He⁺ in an anisotropic trap, odd in z: finding a lower bound with a short, complete proof

An electron moves at distance r from a charge 2 fixed at the origin, and at distance ρ from the z axis. A harmonic trap centred on the origin has frequency 2.5 along z and 8 across. E is the lowest level with angular momentum 0 about the z axis that is odd in z. In atomic units
  H = −∇²/2 + V, with V = −2/r + 32ρ² + 25z²/8.
A large variational calculation gives E ≈ 8.66031 (computed). The task is to prove a lower bound without a basis set, and to find an upper bound.

The configurations are 0 ≤ ρ ≤ r, and V = −2/r + 25r²/8 + 231ρ²/8. The lowest state is unique and has no nodes beyond those that its symmetry forces, so it is χ times a function of r and ρ, where χ = z. As ∇²χ = 0, ∇²(χf) = χΔf, where Δf = ∇²f + 2∇χ·∇f/χ. Then
  |∇r|² = 1, |∇ρ|² = 1, ∇r·∇ρ = ρ/r, Δr = 4/r, Δρ = 1/ρ.

The local energy of φ = χ exp(−S) is
  W = Hφ/φ = V + ΔS/2 − |∇S|²/2.
For any state ψ of this form, integration by parts gives ⟨ψ|H − W|ψ⟩ = ∫|∇ψ − ψ∇φ/φ|²/2 ≥ 0, so E ≥ inf W (Barta's inequality). Here S must be finite inside the region. It may have cusps, but no kink across a surface, which would add a delta function to W. To be checked by hand, the proof must be short, so allow at most 20 terms in the numerator of W minus a constant, as one fraction in r and ρ. Limits are for ε → 0⁺. Proved bounds are rounded outwards.

A beam search adds simple terms to S one at a time, within that limit, with constants sized from the variational calculation. At each step it keeps up to three forms of S, judged by their gap to the computed E and the length of the numerator, and in all it tries about 130. The steps below retrace the winning form, and show in hindsight that all but the last fall short of the final bound. Each new term is compared with others that are picked afterwards, from those that do clearly worse, or from the best few of those that are too long for the search.

Start with S = αr, for which
  W = 2(α − 1)/r − α²/2 + 25r²/8 + 231ρ²/8.
A search over simple configurations finds one that bounds inf W from above.
  At r = 1, ρ = 0 (along the axis), W is W₁ = −α²/2 + 2α + 9/8.
So inf W ≤ W₁ = 25/8 − (α − 2)²/2. Whatever the coefficients, that is at most 3.2.

Some candidates for a term βf, with all the coefficients optimized (computed):
  f | terms in the numerator | best β | inf W
  r²ρ²/(0.3 + r²) | 22 | 3.1 | 6.5
  ρ² | 5 | 2.3 | 7.2
  ρ³/r² | 9 | no gain (meaning under about 1% of what is left to gain)
  ρ³/r | 9 | no gain
  (r² − ρ²)/(1 + r)² | 20 | −4.3 | 5.3
  (r² − ρ²)²/(0.3 + r)³ | 32 | −2.0 | 5.6
  ρ²/(0.2 + ρ²) | 16 | 0.53 | 5.1
  (r² − ρ²)²/r² | 12 | −1.0 | 5.4
Another candidate within the limit, rρ²/(0.3 + r), does better at this step. But the winning form has f = ρ², for which Δf = 4, so that S = αr + βρ² and
  W = 2(α − 1)/r + 2β − α²/2 − 2αβρ²/r + 25r²/8 + (231 − 16β²)ρ²/8.
A search over simple configurations finds a few that bound inf W from above.
  At r = 0.5, ρ = 0.5 (perpendicular to the axis), W is W₁ = −α²/2 − αβ − β²/2 + 4α + 2β + 4.
  At r = 1, ρ = 0 (along the axis), W is W₂ = −α²/2 + 2α + 2β + 9/8.
So inf W ≤ W₁/2 + W₂/2 = −α²/2 − αβ/2 − β²/4 + 3α + 2β + 41/16 = 121/16 − (2α + β − 6)²/8 − (β − 2)²/8. Whatever the coefficients, that is at most 7.6.

Some candidates for a term γf, with all the coefficients optimized (computed):
  f | terms in the numerator | best γ | inf W
  r² | 6 | 1.0 | 8.19
  r²ρ²/(1 + r²) | 24 | 1.2 | 7.57
  ρ | 8 | 0.037 | 7.24
The winning form has f = r², for which Δf = 10, so that S = αr + βρ² + γr² and
  W = 2(α − 1)/r + 2β + 5γ + 25r²/8 + (231 − 16β²)ρ²/8 − (α + 2γr)²/2 − 2βρ²(α + 2γr)/r.
A search over simple configurations finds a few that bound inf W from above.
  At r = ε, ρ = 0 (at the origin, along the axis), εW tends to C₁ = 2α − 2, which must not be negative.
  At r = 0.5, ρ = 0.5 (perpendicular to the axis), W is W₁ = −α²/2 − αβ − αγ − β²/2 − βγ − γ²/2 + 4α + 2β + 5γ + 4.
  At r = 1, ρ = 0 (along the axis), W is W₂ = −α²/2 − 2αγ − 2γ² + 2α + 2β + 5γ + 9/8.
So inf W ≤ W₁/2 + W₂/2 + C₁/4 = −α²/2 − αβ/2 − 3αγ/2 − β²/4 − βγ/2 − 5γ²/4 + 7α/2 + 2β + 5γ + 33/16 = 133/16 − (2α + β + 3γ − 7)²/8 − (β − γ − 1)²/8. Whatever the coefficients, that is at most 8.32.

Some candidates for a term δf, with all the coefficients optimized (computed):
  f | terms in the numerator | best δ | inf W
  ln(0.5 + r² − ρ²) | 20 | 0.14 | 8.43
  rρ²/(1 + r) | 17 | 0.90 | 8.54
  ρ³/r² | 13 | −0.081 | 8.48
  (r² − ρ²)²/(1 + r)³ | 36 | −0.85 | 8.50
  ρ⁶/r⁵ | 13 | −0.039 | 8.37
  r²ρ²/(0.5 + r²) | 25 | 0.43 | 8.53
The winning form has f = rρ²/(1 + r), for which Δf = 4r/(1 + r) + 8ρ²/(r(1 + r)) − 10ρ²/(1 + r)² + 2rρ²/(1 + r)³, so that S = αr + βρ² + γr² + δrρ²/(1 + r).
The optimum has α ≈ 1.00, β ≈ 2.05, γ ≈ 1.04 and δ ≈ 0.902. To leave room to round the coefficients, aim for E ≥ 8.53. No short proof of that is found, so settle for E ≥ 8.5.

Round the coefficients to fractions one at a time, optimizing the rest again. Repeat with larger denominators, and keep the shortest proof found. With S = r + 41ρ²/20 + 41r²/40 + 9rρ²/(10(1 + r)),
  ∂S/∂r = 1 + 41r/20 + 9ρ²/(10(1 + r)) − 9rρ²/(10(1 + r)²) = (20 + 81r + 102r² + 18ρ² + 41r³)/(20(1 + r)²)
  ∂S/∂ρ = 41ρ/10 + 9rρ/(5(1 + r)) = ρ(41 + 59r)/(10(1 + r))
  ΔS = 4/r + 369/20 + 18r/(5(1 + r)) + 36ρ²/(5r(1 + r)) − 9ρ²/(1 + r)² + 9rρ²/(5(1 + r)³)
Multiply W − 8.5 by D = 800r(1 + r)⁴, which is positive, one part at a time:
  D(V − 8.5) = −1600 − 13200r − 36800r² − 44700r³ + 23100rρ² − 18800r⁴ + 92400r²ρ² + 8200r⁵ + 138600r³ρ² + 10000r⁶ + 92400r⁴ρ² + 2500r⁷ + 23100r⁵ρ²
  DΔS/2 = 1600 + 13780r + 40560r² + 2880ρ² + 55000r³ + 5040rρ² + 35440r⁴ + 2160r²ρ² + 8820r⁵
  D|∇S|²/2 = r(20 + 81r + 102r² + 18ρ² + 41r³)² + 4ρ²(1 + r)(20 + 81r + 102r² + 18ρ² + 41r³)(41 + 59r) + 4rρ²(1 + r)²(41 + 59r)²
    = 400r + 3240r² + 3280ρ² + 10641r³ + 28728rρ² + 18164r⁴ + 89564r²ρ² + 2952ρ⁴ + 17046r⁵ + 129664r³ρ² + 7524rρ⁴ + 8364r⁶ + 89148r⁴ρ² + 4248r²ρ⁴ + 1681r⁷ + 23600r⁵ρ²
  N = D(W − 8.5) = 180r + 520r² − 400ρ² − 341r³ − 588rρ² − 1524r⁴ + 4996r²ρ² − 2952ρ⁴ − 26r⁵ + 8936r³ρ² − 7524rρ⁴ + 1636r⁶ + 3252r⁴ρ² − 4248r²ρ⁴ + 819r⁷ − 500r⁵ρ²
W is lowest near r = 0.7, ρ = 0, so try simple squares, including some that are small there, along with factors that can't be negative in any configuration, and choose among them by linear programming:
  N = (1 − 2r²)²(381 + 130r)(r² − ρ²) + 118r(1 − 2r²)² + 457r(1 − 4ρ²)²/8 + (19 + r + 2952ρ² + 22r³ + 8438rρ² + 4248r²ρ²)(r² − ρ²) + 39r/8 + 120r² + 520r²ρ² + 112r⁶ + 528r⁴ρ² + 299r⁷ + 20r⁵ρ²
In the final forms, every term is a product of squares and of factors that are nonnegative in the allowed ranges, so W ≥ 8.5 everywhere, and E ≥ 8.5.

For an upper bound, try ψ = χP exp(−S), with S = αr and P a polynomial. With the parameters optimized (computed), a constant polynomial gives 10.851. Add up to three more terms, one at a time, for as long as each closes at least 5% of the gap to the computed E and leaves the working short.
For the first of them, eight candidates are tried. The best, and a few of those that do clearly worse, would give:
  r²: 9.948
  ρ⁴: 10.498
  ρ²: 9.852
  r² − ρ²: 9.413
Keep r² − ρ².
The other seven are tried for the next term, and are listed in the same way:
  ρ⁴: 9.365
  r: 9.213
  r³: 9.282
  r⁴: 9.189
Keep r⁴.
The other six are tried for the next term, and are listed in the same way:
  r: 9.001
  r³: 9.134
  ρ⁴: 9.090
Keep r.

Take S = 11r/2 and P = 1 + 13(r² − ρ²) − 3r⁴ + 4r. By the variational principle E ≤ ⟨WP² + |∇P|²/2⟩/⟨P²⟩, where ⟨X⟩ is the mean of X with weight |χ|² exp(−2S). Here
  W = V + ΔS/2 − |∇S|²/2 = 9/r − 121/8 + 25r²/8 + 231ρ²/8
  P² = 1 + 8r + 42r² − 26ρ² + 104r³ − 104rρ² + 163r⁴ − 338r²ρ² + 169ρ⁴ − 24r⁵ − 78r⁶ + 78r⁴ρ² + 9r⁸
  |∇P|²/2 = 8 + 104r − 104ρ²/r + 338r² − 338ρ² − 48r³ − 312r⁴ + 312r²ρ² + 72r⁶
Averaged over directions with weight |χ|², ρ² → 2r²/5, ρ⁴ → 8r⁴/35 and ρ⁶ → 16r⁶/105. The radial integral has the weight r⁴, with r from 0 to ∞. Every integrand is then a polynomial times an exponential, and ∫rⁿ exp(−kr) = n!/kⁿ⁺¹.
With the exact means, ⟨P²⟩ ≈ 24.5292 and ⟨WP² + |∇P|²/2⟩ ≈ 221.350, which proves E ≤ 9.024.

Together, 8.5 ≤ E ≤ 9.024, a window of 0.524.